Where Temple's bound loses for ¹A′, ³A′ and ³A″ in LiH₂³⁺ (isosceles triangle with apex angle 30°, R = 1.25 bohr)

Two electrons move in the continuum around fixed nuclei: Li and H(2) are each a distance R from H(1), at an angle of 30°, where R = 1.25. In atomic units Ĥ = h₁ + h₂ + 1/r₁₂, with h = −∇²/2 − 3/r_Li − 1/r_H(1) − 1/r_H(2). Energies omit the nuclear repulsion, 3/0.647 + 1/1.25 + 3/1.25 ≈ 7.84. The point group is Cs, with Li at (0.31, 0, 0), H(1) at (−0.83, −0.50, 0) and H(2) at (−0.10, 0.50, 0). In each of the sectors ¹A′ (totally symmetric), ³A′ and ³A″ (transforming like z), the levels are E₀ ≤ E₁ ≤ …, with each multiplet counted once. How is a trial function's residual spread over kinetic energy, and what does weighting it gain?

Bounds are rounded outwards (lower ones and ρ down, upper ones up), and gaps and percentages come from the printed numbers. Gaps, w and w·m are rounded up, and shares of ‖r‖² down.

Certified lower bounds on the levels of h include −6.856 (1a′), −3.151 (2a′), −2.848 (3a′), −2.539 (1a″), −2.232 (4a′), −1.379 (2a″) and −1.321 (3a″). Their sums bound the levels of Ĥ, as the repulsion is positive. Bazley's projection, 1/r₁₂ ≥ (Q r₁₂ Q)⁻¹ with Q spanned by the pairs of 42 orbitals, restores part of it:

sector | some low configurations without repulsion | Bazley's E₀ ≥ | Bazley's E₁ ≥
¹A′ | (1a′)² −13.712, 1a′ 2a′ −10.007, 1a′ 3a′ −9.704 | −12.039 | −9.056
³A′ | 1a′ 2a′ −10.007, 1a′ 3a′ −9.704, 1a′ 4a′ −9.088 | −9.207 | −8.864
³A″ | 1a′ 1a″ −9.395, 1a′ 2a″ −8.235, 1a′ 3a″ −8.177 | −8.609 | −7.761

For a normalized ψ of K symmetrized correlated Gaussians, λ = ⟨Ĥ⟩ is an upper bound and r = (Ĥ − λ)ψ is the residual. If λ < ρ ≤ E₁, then (Ĥ − E₀)(Ĥ − ρ) ≥ 0, which gives Temple's E₀ ≥ λ − ‖r‖²/(ρ − λ). Even with half its kinetic energy, h is certified to stay above −11.7. So with T the electrons' kinetic energy and any s > 0, Ĥ + c ≥ (T + s)/2 for c = 23.4 + s/2. Dividing the product by Ĥ + c discounts the residual's short wavelengths, and gives the weighted bound E₀ ≥ λ − μ(ρ + c)/(ρ − λ) for a certified μ ≥ 2⟨r|(T + s)⁻¹|r⟩. Both norms are rounded up far enough to cover the rounding of λ.

Both norms come from m(t) = ⟨r|exp(−tT)|r⟩, in which kinetic energies above about 1/t are damped: ‖r‖² = m(0), and μ must be at least 2∫exp(−st)m(t)dt over t > 0. That integrand is convex, so trapezoids overestimate it, and any μ ≥ Σ w·m will do. The weight w is exp(−st) times the lengths of the intervals beside t, with 2/s for the unbounded one. Each sector's first table has m for several bases, and that sum for the largest, all rounded up. Its second compares some smaller bases' gaps with their error, estimated by the height δ of their λ above the best one.

¹A′ has ρ = −9.056, s = 5 and c = 25.9:

t | m, K = 16 | m, K = 64 | m, K = 256 | w | w·m
0 | 8.29 | 1.68 | 0.351 | 1.00×10⁻⁶ | 3.51×10⁻⁷
1×10⁻⁶ | not computed | not computed | 0.0145 | 5.00×10⁻⁶ | 7.25×10⁻⁸
5×10⁻⁶ | not computed | not computed | 0.00486 | 1.90×10⁻⁵ | 9.24×10⁻⁸
2×10⁻⁵ | not computed | 0.119 | 0.00184 | 9.50×10⁻⁵ | 1.75×10⁻⁷
0.0001 | 1.86 | 0.0434 | 0.000637 | 0.000480 | 3.06×10⁻⁷
0.0005 | 0.751 | 0.0141 | 0.000233 | 0.00190 | 4.43×10⁻⁷
0.002 | 0.306 | 0.00508 | 8.09×10⁻⁵ | 0.00941 | 7.62×10⁻⁷
0.01 | 0.0714 | 0.00140 | 1.71×10⁻⁵ | 0.0457 | 7.82×10⁻⁷
0.05 | 0.0102 | 0.000215 | 2.18×10⁻⁶ | 0.148 | 3.23×10⁻⁷
0.2 | 0.00164 | 2.96×10⁻⁵ | 2.41×10⁻⁷ | 0.203 | 4.90×10⁻⁸

The sum is at most 3.36×10⁻⁶. With μ = 3.37×10⁻⁶ and λ = −11.9216489 the gap is 3.37×10⁻⁶·16.844/2.8656489 ≤ 0.0000199, against Temple's 0.351/2.8656489 ≤ 0.123. So E₀ ∈ [−11.9216688, −11.9216489].

K | λ | δ | ‖r‖² | μ | Temple gap/δ | weighted gap/δ
1 | −11.139 | 0.783 | 43.2 | 1.39 | 26 | 14
2 | −11.708 | 0.214 | 37.7 | 0.434 | 66 | 13
4 | −11.845 | 0.0766 | 25.8 | 0.155 | 121 | 12
8 | −11.898 | 0.0236 | 12.9 | 0.0460 | 192 | 12
16 | −11.9169 | 0.00475 | 8.29 | 0.0112 | 610 | 14

³A′ has ρ = −8.864, s = 5 and c = 25.9:

t | m, K = 16 | m, K = 64 | m, K = 256 | w | w·m
0 | 9.01 | 2.20 | 0.418 | 5.00×10⁻⁶ | 2.09×10⁻⁶
5×10⁻⁶ | not computed | not computed | 0.0210 | 2.00×10⁻⁵ | 4.20×10⁻⁷
2×10⁻⁵ | not computed | 0.454 | 0.00846 | 9.50×10⁻⁵ | 8.04×10⁻⁷
0.0001 | not computed | 0.190 | 0.00296 | 0.000480 | 1.43×10⁻⁶
0.0005 | 1.58 | 0.0629 | 0.00109 | 0.00190 | 2.08×10⁻⁶
0.002 | 0.729 | 0.0221 | 0.000474 | 0.00941 | 4.47×10⁻⁶
0.01 | 0.212 | 0.00574 | 0.000145 | 0.0457 | 6.63×10⁻⁶
0.05 | 0.0377 | 0.00109 | 2.12×10⁻⁵ | 0.148 | 3.14×10⁻⁶
0.2 | 0.00533 | 0.000171 | 2.44×10⁻⁶ | 0.203 | 4.96×10⁻⁷

The sum is at most 2.16×10⁻⁵. With μ = 2.16×10⁻⁵ and λ = −9.19475 the gap is 2.16×10⁻⁵·17.036/0.33075 ≤ 0.00112, against Temple's 0.418/0.33075 ≤ 1.27. So E₀ ∈ [−9.19587, −9.19475].

K | λ | δ | ‖r‖² | μ | Temple gap/δ | weighted gap/δ
2 | −8.872 | 0.323 | 27.0 | 0.432 | 10449 | 2848
4 | −9.021 | 0.174 | 19.0 | 0.212 | 696 | 132
8 | −9.131 | 0.0638 | 12.7 | 0.106 | 746 | 106
16 | −9.179 | 0.0158 | 9.01 | 0.0308 | 1810 | 105

³A″ has ρ = −7.761, s = 5 and c = 25.9:

t | m, K = 16 | m, K = 64 | m, K = 256 | w | w·m
0 | 5.52 | 1.51 | 0.501 | 5.00×10⁻⁶ | 2.51×10⁻⁶
5×10⁻⁶ | not computed | not computed | 0.0190 | 2.00×10⁻⁵ | 3.80×10⁻⁷
2×10⁻⁵ | not computed | 0.185 | 0.00722 | 9.50×10⁻⁵ | 6.86×10⁻⁷
0.0001 | 1.37 | 0.0663 | 0.00217 | 0.000480 | 1.05×10⁻⁶
0.0005 | 0.453 | 0.0188 | 0.000822 | 0.00190 | 1.57×10⁻⁶
0.002 | 0.189 | 0.00717 | 0.000391 | 0.00941 | 3.68×10⁻⁶
0.01 | 0.0556 | 0.00228 | 0.000137 | 0.0457 | 6.27×10⁻⁶
0.05 | 0.0120 | 0.000498 | 2.82×10⁻⁵ | 0.148 | 4.18×10⁻⁶
0.2 | 0.00193 | 6.73×10⁻⁵ | 4.14×10⁻⁶ | 0.203 | 8.41×10⁻⁷

The sum is at most 2.12×10⁻⁵. With μ = 2.12×10⁻⁵ and λ = −8.598473 the gap is 2.12×10⁻⁵·18.139/0.837473 ≤ 0.000460, against Temple's 0.501/0.837473 ≤ 0.599. So E₀ ∈ [−8.598933, −8.598473].

K | λ | δ | ‖r‖² | μ | Temple gap/δ | weighted gap/δ
1 | −7.908 | 0.690 | 23.0 | 1.01 | 227 | 181
2 | −8.392 | 0.206 | 22.9 | 0.337 | 176 | 47
4 | −8.529 | 0.0695 | 16.8 | 0.123 | 315 | 42
8 | −8.580 | 0.0185 | 9.33 | 0.0314 | 616 | 38

At most 2.72 m(t) of ‖r‖² can lie at kinetic energies T < 1/t, so the rest lies higher. That share is shown for the largest basis, using a lower bound on its ‖r‖². The table also gives the factors by which the error and the two norms fall as K grows, and the enclosure's width relative to the ionization energy (the ion's ground energy, from a separate trial function, less this level's upper bound: −6.854 + 11.921 = 5.067 for ¹A′, −6.854 + 9.194 = 2.340 for ³A′, −6.854 + 8.598 = 1.744 for ³A″).

sector | share of ‖r‖² | K | δ falls by | μ by | ‖r‖² by | width | seconds for the largest basis
¹A′ | 1 − 2.72·0.0145/0.349 ≥ 88% at T > 1000000 | 4 → 16 | 16 | 14 | 3.1 | 0.00039% | 31
³A′ | 1 − 2.72·0.0210/0.417 ≥ 86% at T > 200000 | 4 → 16 | 11 | 6.9 | 2.1 | 0.048% | 43
³A″ | 1 − 2.72·0.0190/0.498 ≥ 89% at T > 200000 | 2 → 8 | 11 | 11 | 2.5 | 0.026% | 65